Density-matrix conditions for a triangular prism in the Hubbard model

The six sites have one orbital each, and the nine bonds are 1–2–3, 4–5–6, 1–3, 1–4, 2–5, 3–6 and 4–6. The Hamiltonian is H = −t Σ hᵢⱼ + U Σ nᵢ↑nᵢ↓, where hᵢⱼ = Σσ (c†ᵢσ cⱼσ + h.c.) hops along a bond. Here t = −1 and U = 4, so energies are in units of |t|.

We bound E₀, the lowest energy of this finite lattice model with six electrons and any spin, by minimizing ⟨H⟩ under conditions that every two-electron density matrix obeys. The dual solutions are verified in interval arithmetic.

Bounds are rounded outwards (lower ones down, upper ones up, after a tiny safety margin that can shift even round values). Gaps, gains and their percentages come from the printed numbers.

The one-electron levels are −2 (twice), 0 (twice), 1 and 3, so six free electrons leave an open shell, with two in the two orbitals at 0. The best determinant found, which breaks spin symmetry with |n↑ − n↓| up to 0.79, gives E₀ ≤ −3.100 and a Lanczos vector of spin 1 over 400 determinants gives E₀ ≤ −3.789, a correlation energy of 0.689.

Averaged over spin rotations and the 12 permutations of the sites that preserve H, the one- and two-electron density matrices have 50 distinct entries, which fix ⟨H⟩ and are tied by ⟨Σnᵢ⟩ = 6 and ⟨c†c(Σnᵢ − 6)⟩ = 0. Condition D asks for ⟨A†A⟩ ≥ 0 for every combination A of products cc, which gives blocks of 21 singlet and 15 triplet pairs. Alone, it lets all 15 electron pairs take the ground state of two electrons with the one-body terms divided by 5. That energy is at least −0.6844 for a singlet and −0.8001 for a triplet, so E₀ ≥ 15×(−0.8001) = −12.0015. This puts 3.00 electrons in one orbital.

Q does the same for c†c†, and G for c†c less a constant, with 36 charge and 36 spin operators. T1 and T2 ask for ⟨A†A + AA†⟩ ≥ 0 with A made of ccc or of c†cc, in which three-electron terms cancel; T2 has 216 spin-½ and 90 spin-3/2 operators. Symmetry splits the blocks further.

conditions | largest block | seconds | E₀ ≥ | gap/correlation energy
DQ | 8 | 0.05 | −5.147 | 197%
DG | 10 | 0.08 | −4.540 | 109%
DQG | 10 | 0.1 | −4.443 | 95%
DQG + T1 | 18 | 0.2 | −4.155 | 53%
DQG + T2 terms within a bond | 17 | 0.08 | −4.442 | 95%
DQG + T2 terms on any two sites | 26 | 0.2 | −4.335 | 79%
DQG + T1 + T2 | 56 | 1.1 | −4.046 | 37%

The optima found violate the missing conditions by these lowest eigenvalues, for A with a unit vector of coefficients over distinct products of spin orbitals.

optimum | Q (singlet, triplet) | G (charge, spin) | T1 (spin ½, 3/2) | T2 (spin ½, 3/2)
D | −2.0, −0.50 | −6.0, −1.0 | −2.0, −0.50 | −6.0, −1.0
DQ | imposed | −0.23, −0.20 | −0.15, −0.078 | −0.40, −0.28
DG | −0.098, −0.0028 | imposed | −0.14, −0.034 | −0.19, −0.081
DQG | imposed | imposed | −0.050, −0.029 | −0.082, −0.056
DQG + T1 | imposed | imposed | imposed | −0.021, −0.025

A most violated T2 operator at the DQG optimum has 0.4%, 59.5% and 40.1% of its weight on one, two and three sites. Of the 0.397 that T1 and T2 gain together, T1 alone brings 73% and T2 within bonds 0.3%. Taking one block out of DQG lowers its unrounded bound by 0.233 for G's spin block, 0.097 for Q's singlets, 0.082 for G's charge block and 0.066 for D's singlets, and by under 0.001 for D's triplets or Q's triplets. Some of the uncertified optimal moments compare with the symmetry-averaged trial state's as follows.

moment | DQ | DQG | all five | trial state
⟨n₁↑n₁↓⟩ | 0.069 | 0.092 | 0.105 | 0.121
⟨h₁₂⟩ | −0.846 | −0.806 | −0.766 | −0.821
⟨h₁₄⟩ | −0.575 | −0.607 | −0.656 | −0.588
⟨S₁·S₂⟩ | −0.320 | −0.202 | −0.172 | −0.147
⟨S₁·S₄⟩ | −0.115 | −0.067 | −0.118 | −0.013
natural occupation 2 | 1.844 | 1.829 | 1.820 | 1.818
natural occupation 3 | 1.002 | 0.977 | 0.946 | 1.004
natural occupation 4 | 1.002 | 0.977 | 0.946 | 1.004
natural occupation 5 | 0.175 | 0.253 | 0.344 | 0.247

As U varies, the first three rungs give these lower bounds.

U | best determinant | trial spin | E₀ ≤ | DQ | DG | DQG | last gap/correlation energy
−4 | −15.150 | 0 | −16.235 | −60.001 | −16.568 | −16.513 | 26%
1 | −6.666 | 1 | −6.728 | −6.929 | −6.817 | −6.793 | 105%
2 | −5.333 | 1 | −5.590 | −6.179 | −5.884 | −5.829 | 93%
4 | −3.100 | 1 | −3.789 | −5.147 | −4.540 | −4.443 | 95%
8 | −1.695 | 0 | −2.310 | −3.937 | −3.010 | −2.922 | 100%
16 | −0.868 | 0 | −1.271 | −2.733 | −1.762 | −1.704 | 107%